Freezing one spin at a time: a lower bound for an 11-site piece of the triangular lattice in the Hubbard model

The sites, with one orbital each, lie on a triangular grid:

 1
   2   3
 4   5   6   7
   8       9
10  11

The 16 nearest-neighbour bonds are 1–2–3, 4–5–6–7, 10–11, 2–4, 2–5, 3–5, 3–6, 4–8, 5–8, 6–9, 7–9, 8–10 and 8–11. The Hamiltonian is H = −t Σ hᵢⱼ + U Σ nᵢ↑nᵢ↓, where hᵢⱼ = Σσ (c†ᵢσ cⱼσ + h.c.) hops along a bond. Here t = 1 and U = 3, so energies are in units of t.

We bound E₀, the lowest energy of this finite lattice model with six electrons, from below using only 11×11 matrices.

Bounds are rounded outwards (lower ones down, upper ones up), unless marked “about”. Gaps and percentages come from the printed numbers.

The one-electron levels are −3.446, −2.170, −1.705, −0.466, −0.311, 0.840, 1 (twice), 1.481, 1.602 and 2.174, so six free electrons close a shell below a gap of 1.239. Minimizing the one-body part and the interaction separately gives about −14.64. From above, the best determinant found gives −12.0132 and a Lanczos vector of spin 0 over 27,225 determinants gives E₀ ≤ −12.6502, a correlation energy of 0.6370.

Every multiplet has a state with three electrons of each spin. Write H = H↑ + H↓, where H↑ has the up spins' one-body terms and half of the interaction. The down electrons don't move in H↑ (a Falicov–Kimball model), so its minimum is found by freezing them on three sites, raising those by 1.5, and filling the lowest three levels. H↓ has the same minimum. There are 165 patterns, in 55 symmetry classes, and all were bounded in interval arithmetic in <0.01 s. These are the lowest eight and the highest two. A bond is cut if just one of its ends holds a frozen electron.

frozen on | equivalent patterns | bonds cut | moving electrons there | energy ≥
{1, 3, 4} | 1 | 7 | 0.27 | −6.7862
{1, 3, 7} | 4 | 6 | 0.28 | −6.7160
{1, 4, 7} | 4 | 6 | 0.29 | −6.6997
{1, 2, 3} | 2 | 4 | 0.28 | −6.6850
{1, 3, 5} | 2 | 7 | 0.34 | −6.6598
{1, 4, 6} | 2 | 8 | 0.33 | −6.6220
{1, 7, 10} | 4 | 5 | 0.32 | −6.6215
{1, 3, 6} | 2 | 6 | 0.34 | −6.6131
{6, 7, 9} | 2 | 2 | 0.57 | −6.0968
{6, 7, 8} | 4 | 8 | 0.63 | −6.0812

With {1, 3, 4} frozen, the filled levels are −3.125, −2.099 and −1.562, and the next is 0.083. Before rounding, the filled levels add up to the table's first energy, so E₀ ≥ 2×(−6.7862) = −13.5724. That closes 54% of the distance from −14.64 to the upper bound and leaves 145% of the correlation energy.

Nothing yet makes the frozen and the moving electrons share one density, as the two spins do at Sᶻ = 0 in any multiplet. Adding Σ wᵢ(nᵢ↑ − nᵢ↓) to H↑ and subtracting it from H↓ leaves H unchanged, and keeps the halves mirror images. A moving electron now pays wᵢ and a frozen one −wᵢ. The table gives mean densities per spin and site for the pattern above, each rounded on its own, and tuned values of w, with w₁ = 0.

equivalent sites | frozen | moving | trial state | w
1 | 1 | 0.03 | 0.12 | 0
2 | 0 | 0.36 | 0.31 | 0.32
3, 4 | 1 | 0.12 | 0.21 | 0.19
5 | 0 | 0.35 | 0.28 | 0.29
6, 8 | 0 | 0.37 | 0.34 | 0.36
7, 9, 10, 11 | 0 | 0.32 | 0.30 | 0.26

lowest patterns now | bonds cut | filled levels' sum ≥ | Σw over the pattern | energy ≥
{2, 4, 6} | 9 | −5.4960 | 0.87 | −6.3660
{3, 6, 8} | 9 | −5.4543 | 0.91 | −6.3643
{7, 9, 10} | 4 | −5.5829 | 0.78 | −6.3629
{1, 2, 6} | 7 | −5.6823 | 0.68 | −6.3623
{3, 4, 6} | 8 | −5.6219 | 0.74 | −6.3619
{3, 7, 8} | 9 | −5.5517 | 0.81 | −6.3617

So E₀ ≥ 2×(−6.3660) = −12.7320, and the gap shrinks by 91%, to 13% of the correlation energy. For other U and electron numbers N the same steps give:

U | N | a lowest pattern at w = 0 | bonds cut | E₀ ≥ | with tuned w | E₀ ≤ (determinant)
−4 | 6 | {2, 6, 8} | 12 | −20.717 | −20.161 | −18.578
0.5 | 6 | {1, 3, 4} | 7 | −14.419 | −14.229 | −14.197
2 | 6 | {1, 3, 4} | 7 | −13.867 | −13.227 | −12.879
4 | 6 | {1, 3, 4} | 7 | −13.323 | −12.360 | −11.166
8 | 6 | {1, 3, 4} | 7 | −12.629 | −11.641 | −8.912
16 | 6 | {1, 7, 9} | 3 | −12.139 | −11.247 | −7.512
3 | 2 | {1} | 1 | −6.866 | −6.567 | −6.447
3 | 4 | {1, 7} | 3 | −10.953 | −10.500 | −10.042
3 | 8 | {3, 4, 7, 10} | 10 | −13.090 | −12.840 | −11.694
3 | 10 | {2, 5, 6, 7, 10} | 11 | −11.535 | −11.123 | −9.410
3 | 12 | {2, 5, 6, 7, 8, 9} | 9 | −7.899 | −7.087 | −5.317